Free energy of the Blume–Emery–Griffiths model on the cubic net of linked octahedra

The infinite cubic net of linked octahedra has sites A to F in each cell (x,y,z). The bonds are A–B, A–C, A–D, A–E, A–F(0,0,−1), B–C, B–D, B–E(0,−1,0), B–F, C–D(−1,0,0), C–E, C–F, D–E, D–F, E–F and their translates, where a bare letter means cell 0. Each site has a spin σ = +1, 0 or −1. The Boltzmann weight has a factor (4/5)^(σᵢσⱼ) · (3/4)^(σᵢ²σⱼ²) for each bond and 8^(σᵢ²) for each site. Z sums these weights on a box of N sites with free boundaries. Bound p = lim (ln Z)/N, which is −βf per site.

Bounds are rounded outwards (lower ones down, upper ones up). Gaps and percentages come from the printed numbers.

Give the states +, 0, − independent probabilities (5/12, 1/6, 5/12) on every site. By Gibbs–Bogoliubov, p is at least any state's entropy plus its mean log weight, here 1.0282 + (125/72) ln(3/4) + (5/6) ln 8, so p ≥ 2.2616.

Order the sites by z, then y, then x, then letter, and write the weight as a product of one factor W per site, which depends on that site and on a few earlier ones, its shield. Summing over the last site turns its W into a number R(shield), and so on backwards, so each site multiplies Z by between min R and max R. Moving a positive factor from some sites in one W to their translates in another leaves p unchanged, and can make R more even. Each site is numbered 0, and its shield 1, 2, … is the first k of its list, but always includes those before the semicolon, with which it interacts.
A: F(0,0,−1); D(−1,0,0), E(0,−1,0), F(0,1,−1), F(1,0,−1), E(1,−1,0)
B: A, E(0,−1,0); D(−1,0,0), E(1,−1,0), F(1,0,−1), F(0,1,−1)
C: B, A, D(−1,0,0); F(0,1,−1), E(1,−1,0), F(1,0,−1)
D: B, A; C, E(1,−1,0), F(1,0,−1), F(0,1,−1)
E: D, C, A; B, F(0,1,−1), F(1,1,−1)
F: E, D, C, B; F(−1,0,0), F(0,−1,0)
Shield states are listed up to reversing all spins.

With nothing moved, only the sites that interact with site 0 matter.
A: W = (4/5)^(σ₀σ₁) · (3/4)^(σ₀²σ₁²) · 8^(σ₀²), so R(+) = 24/5 + 1 + 15/2 = 133/10, R(0) = 2×8 + 1 = 17.
B: W = (4/5)^(σ₀σ₁ + σ₀σ₂) · (3/4)^(σ₀²σ₁² + σ₀²σ₂²) · 8^(σ₀²), so R(++) = 72/25 + 1 + 225/32 = 8729/800, R(+0) = R(0+) = 24/5 + 1 + 15/2 = 133/10, R(+−) = 2×9/2 + 1 = 10, R(00) = 2×8 + 1 = 17.
C: W = (4/5)^(σ₀σ₁ + σ₀σ₂ + σ₀σ₃) · (3/4)^(σ₀²σ₁² + σ₀²σ₂² + σ₀²σ₃²) · 8^(σ₀²), so R(+++) = 1.728 + 1 + 6.592 = 9.320, R(++0) = R(+0+) = R(0++) = 2.88 + 1 + 7.03 = 10.91, R(++−) = R(+−+) = R(+−−) = 2.700 + 1 + 4.219 = 7.919, R(+00) = R(0+0) = R(00+) = 4.80 + 1 + 7.50 = 13.30, R(+0−) = R(+−0) = R(0+−) = 2×4.50 + 1 = 10.00, R(000) = 2×8.00 + 1 = 17.00.
D: W = (4/5)^(σ₀σ₁ + σ₀σ₂) · (3/4)^(σ₀²σ₁² + σ₀²σ₂²) · 8^(σ₀²), so R(++) = 72/25 + 1 + 225/32 = 8729/800, R(+0) = R(0+) = 24/5 + 1 + 15/2 = 133/10, R(+−) = 2×9/2 + 1 = 10, R(00) = 2×8 + 1 = 17.
E: W = (4/5)^(σ₀σ₁ + σ₀σ₂ + σ₀σ₃) · (3/4)^(σ₀²σ₁² + σ₀²σ₂² + σ₀²σ₃²) · 8^(σ₀²), so R(+++) = 1.728 + 1 + 6.592 = 9.320, R(++0) = R(+0+) = R(0++) = 2.88 + 1 + 7.03 = 10.91, R(++−) = R(+−+) = R(+−−) = 2.700 + 1 + 4.219 = 7.919, R(+00) = R(0+0) = R(00+) = 4.80 + 1 + 7.50 = 13.30, R(+0−) = R(+−0) = R(0+−) = 2×4.50 + 1 = 10.00, R(000) = 2×8.00 + 1 = 17.00.
F: W = (4/5)^(σ₀σ₁ + σ₀σ₂ + σ₀σ₃ + σ₀σ₄) · (3/4)^(σ₀²σ₁² + σ₀²σ₂² + σ₀²σ₃² + σ₀²σ₄²) · 8^(σ₀²). The 41 sums run from R(++−−) = 2×2.5313 + 1 ≈ 6.063 to R(0000) = 2×8.00 + 1 = 17.00.
Hence, rounding outwards, 133/10 × 10 × 7.918 × 10 × 7.918 × 6.062 ≤ e^(6p) ≤ 17 × 17 × 17.00 × 17 × 17.00 × 17.00, and 2.188 ≤ p ≤ 2.834.

At k = 1, move factors from 1 of A to 0 of F; 2 of B to 0 of E; 1 of C to 0 of B; 3 of C to 0 of D; 2 of E to 0 of C; 1 of E to 0 of D; 4 of F to 0 of B; 3 of F to 0 of C; 2 of F to 0 of D and 2,4 of F to 0,1 of D.
A: W = (4/5)^(σ₀σ₁) · (3/4)^(σ₀²σ₁² − σ₁²) · 8^(σ₀²), so R(+) = 32/5 + 4/3 + 10 = 266/15, R(0) = 2×8 + 1 = 17.
B: W = (4/5)^(σ₀² + σ₀σ₁ + σ₀σ₂) · (3/4)^(σ₀²σ₁² + σ₀²σ₂² − σ₂²) · 8^(σ₀²) · (2/3)^(σ₀²), so R(++) = 256/125 + 4/3 + 5 = 3143/375, R(+0) = 64/25 + 1 + 4 = 189/25, R(+−) = 2×16/5 + 4/3 = 116/15, R(0+) = 256/75 + 4/3 + 16/3 = 252/25, R(00) = 2×64/15 + 1 = 143/15.
C: W = (4/5)^(σ₀² + σ₀σ₁ + σ₀σ₂ + σ₀σ₃ − σ₁² − σ₃²) · (3/4)^(σ₀² + σ₀²σ₁² + σ₀²σ₂² + σ₀²σ₃²) · 8^(σ₀²), so R(+++) = 9.362, R(++0) = R(0++) = 8.683, R(++−) = R(+−+) = R(+−−) = 8.049, R(+0+) = 2.70 + 1.56 + 6.59 = 10.85, R(+00) = R(00+) = 10.48, R(+0−) = 10.00, R(+−0) = R(0+−) = 2×3.375 + 1.250 = 8.000, R(0+0) = 8.380, R(000) = 10.60.
D: W = (4/5)^(2σ₀² + σ₀σ₁ + σ₀σ₂) · (3/4)^(σ₀²σ₂²) · 8^(σ₀²) · (2/3)^(σ₀²), so R(++) = 1024/625 + 1 + 4 = 4149/625, R(+0) = 1024/375 + 1 + 64/15 = 2999/375, R(+−) = 2×64/25 + 1 = 153/25, R(0+) = 256/125 + 1 + 16/5 = 781/125, R(00) = 2×256/75 + 1 = 587/75.
E: W = (4/5)^(σ₀σ₁ + σ₀σ₂ + σ₀σ₃ − σ₁² − σ₂²) · (3/4)^(σ₀² + σ₀²σ₁² + σ₀²σ₂² + σ₀²σ₃²) · 8^(σ₀²), so R(+++) = 11.31, R(++0) = 3.38 + 1.56 + 8.24 = 13.18, R(++−) = R(+−+) = R(+−−) = 3.1641 + 1.5625 + 4.9438 ≈ 9.670, R(+0+) = R(0++) = 10.54, R(+00) = R(0+0) = 12.78, R(+0−) = R(0+−) = 9.688, R(+−0) = 12.11, R(00+) = 10.23, R(000) = 13.00.
F: W = (4/5)^(σ₀σ₁ + σ₀σ₂ + σ₀σ₃ + σ₀σ₄) · (3/4)^(σ₀² + σ₀²σ₁² + σ₀²σ₂² + σ₀²σ₃² + σ₀²σ₄² + σ₂²σ₄² − σ₃²) · 8^(σ₀²) · (3/2)^(σ₂² + σ₄²). The 41 sums run from R(+000) = 3.60 + 1 + 5.63 = 10.23 to R(0++0) = 4.32 + 2.00 + 10.55 = 16.87.
Hence, rounding outwards, 17 × 189/25 × 8.000 × 153/25 × 9.670 × 10.22 ≤ e^(6p) ≤ 266/15 × 252/25 × 10.86 × 2999/375 × 13.18 × 16.87, and 2.223 ≤ p ≤ 2.510.

Next, arbitrary moved factors are optimized for each side separately, the lower one by a local search. The upper bound is then the Markov entropy decomposition, which replaces the entropy per site by that of a site given its shield. Gaps are relative to Δ = p − 2.1653, the gain over uniformly random states, which is 0.135 at the midpoint of the best bounds.
k | shield states | p ≥ | p ≤ | gap/Δ | time
1 | 81 | 2.277 | 2.322 | 33% | 0.3 s
2 | 84 | 2.277 | 2.321 | 33% | 0.3 s
3 | 111 | 2.293 | 2.307 | 10% | 0.3 s
4 | 246 | 2.2989 | 2.3010 | 1.6% | 0.3 s
5 | 732 | 2.29976 | 2.30034 | 0.43% | 0.9 s
6 | 2,190 | 2.29999 | 2.30012 | 0.096% | 10 s

The Bethe approximation, 2.3062, lies 4.5% of Δ above the best upper bound. At k = 4, the upper bound is 2.834 with nothing moved, 2.3818 with one-site factors, 2.3017 with pairs, 2.3012 with triples and 2.3010 with four-site factors, as with all factors.

The local distribution that attains the k = 6 upper bound has, uncertified, ⟨σᵢσⱼ⟩ = −0.124, ⟨σᵢ²σⱼ²⟩ = 0.696 and ⟨σᵢ²⟩ = 0.837, against 0, 0.694 and 0.833 in the product state. With the weight 8^(σᵢ²) changed to w^(σᵢ²), w = 160/21 gives p ≤ 2.25943 and w = 42/5 gives p ≤ 2.34110. As p is convex in ln w, with slope ⟨σᵢ²⟩, chords to p ≥ 2.29999 prove 0.831 ≤ ⟨σᵢ²⟩ ≤ 0.843, averaged over sites.